Sharing the kinetic energy among the terms of the potential −2/√r + 10r^(3/2) + r² in four dimensions

In the continuum in four dimensions, H = −∇² + V(r) (ħ = 1, mass ½), with V(r) = −2/√r + 10r^(3/2) + r². Bound the lowest level E for ℓ = 0, ℓ = 2 and ℓ = 4 by splitting H into three one-term problems. Errors, in brackets, are relative to the kinetic energy.

Bounds are rounded outwards (lower ones down, upper ones up), and the scaled levels ε are rounded down. Errors come from the printed numbers.

Give each term a share x of T = −∇². The lowest level of a sum is at least the sum of the lowest levels, which by scaling are 2^(4/3) ε/x^(1/3) for −2/√r, 10^(4/7) x^(3/7) ε for 10r^(3/2) and √x ε for r². Each ε is the level for coefficients of unit size. It depends on λ, where the centrifugal term is (λ² − ¼)/r². For r², ε = 2 + 2λ. Validated node counts bound ε from below in the other cases. The best shares make ⟨T⟩ equal in the pieces' own ground states. Next, λ²/r² can have its own shares y, so that a piece's kinetic part is proportional to x(−d²/dr² − 1/(4r²)) + yλ²/r², and its own λ is λ√(y/x). The best y make the pieces agree on ⟨1/r²⟩ too. Moments are uncertified, as is a piece's slack, which is its energy in the true state minus its lowest level. Errors are measured from the middle of the true level's interval.

For ℓ = 0, λ = 1, and the true level has 11.270212 < E < 11.270213, ⟨T⟩ ≈ 6.33 and ⟨1/r²⟩ ≈ 3.30. With ε = −0.34284, 3.49335 and 4, equal shares give −1.246 + 8.132 + 2.309, or E ≥ 9.19 (33%), and ⟨T⟩ ≈ 1.25, 10.5 and 3.46. Shares 0.0985, 0.8017 and 0.0998 give −1.8706 + 11.8449 + 1.2636, or E ≥ 11.237 (0.52%), with ⟨T⟩ ≈ 6.33, 6.33 and 6.33, and ⟨1/r²⟩ ≈ 3.90, 3.26 and 3.17. With both kinds of share:
term | x | y | own λ | ε | level | ⟨1/r²⟩ | share of slack
−2/√r | 0.061 | 0.131 | 1.4654 | −0.289767 | −1.85487 | 3.32 | 88%
10r^(3/2) | 0.829 | 0.7776 | 0.96850 | 3.44478 | 11.84909 | 3.31 | 3%
r² | 0.11 | 0.0914 | 0.91154 | 3.82308 | 1.26797 | 3.31 | 9%
This sums to E ≥ 11.2621 (0.13%), so y removes 76% of the error. The radial function exp(−½(r/b)²) has ⟨H⟩ ≈ 2/b² − 1.83813/√b + 16.0836b^(3/2) + 2b². At b = 0.562 that is 6.3322 − 2.4519 + 6.7762 + 0.6317, so E ≤ 11.289 (0.30%). The radial function exp(−½(r/b)^1.8) has ⟨H⟩ ≈ 1.6131315/b² − 1.75326966/√b + 18.88597b^(3/2) + 2.490801b². At b = 0.505 that is 6.325386 − 2.467192 + 6.777607 + 0.635217, so E ≤ 11.27102 (0.013%).

For ℓ = 2, λ = 3, and the true level has 23.479124 < E < 23.479125, ⟨T⟩ ≈ 11.4 and ⟨1/r²⟩ ≈ 0.962. With ε = −0.200595, 6.4089 and 8, equal shares give −0.73 + 14.92 + 4.62, or E ≥ 18.8 (41%), and ⟨T⟩ ≈ 0.729, 19.2 and 6.93. Shares 0.0425, 0.8335 and 0.124 give −1.4484 + 22.0960 + 2.8171, or E ≥ 23.464 (0.13%), with ⟨T⟩ ≈ 11.4, 11.4 and 11.4, and ⟨1/r²⟩ ≈ 1.05, 0.961 and 0.947. With both kinds of share:
term | x | y | own λ | ε | level | ⟨1/r²⟩
−2/√r | 0.021 | 0.0488 | 4.5732 | −0.15767 | −1.44007 | 0.963
10r^(3/2) | 0.839 | 0.8312 | 2.9860 | 6.38941 | 22.09103 | 0.963
r² | 0.14 | 0.12 | 2.7775 | 7.55492 | 2.82679 | 0.962
This sums to E ≥ 23.4777 (0.012%), so y removes 91% of the error. The radial function r² exp(−½(r/b)^1.9) has ⟨H⟩ ≈ 3.5030311/b² − 1.4287732/√b + 30.516418b^(3/2) + 4.57015b². At b = 0.555 that is 11.372555 − 1.917860 + 12.617492 + 1.407720, so E ≤ 23.47991 (0.0069%).

For ℓ = 4, λ = 5, and the true level has 34.652075 < E < 34.652076, ⟨T⟩ ≈ 16.1 and ⟨1/r²⟩ ≈ 0.543. With ε = −0.149577, 9.1124 and 12, equal shares give −0.544 + 21.212 + 6.928, or E ≥ 27.5 (44%), and ⟨T⟩ ≈ 0.544, 27.3 and 10.4. Shares 0.0262, 0.8358 and 0.138 give −1.26903 + 31.45406 + 4.45780, or E ≥ 34.6428 (0.058%), with ⟨T⟩ ≈ 16.1, 16.1 and 16.2, and ⟨1/r²⟩ ≈ 0.575, 0.543 and 0.538. With both kinds of share:
term | x | y | own λ | ε | level | ⟨1/r²⟩
−2/√r | 0.012 | 0.0287 | 7.7325 | −0.114831 | −1.263879 | 0.544
10r^(3/2) | 0.838 | 0.8353 | 4.9919 | 9.1018 | 31.452882 | 0.543
r² | 0.15 | 0.136 | 4.7610 | 11.5219 | 4.462413 | 0.542
This sums to E ≥ 34.65141 (0.0041%), so y removes 93% of the error. The radial function r⁴ exp(−½(r/b)^1.9) has ⟨H⟩ ≈ 5.1531583/b² − 1.265599/√b + 42.295395b^(3/2) + 6.988842b². At b = 0.565 that is 16.142715 − 1.683728 + 17.962458 + 2.231013, so E ≤ 34.65246 (0.0024%).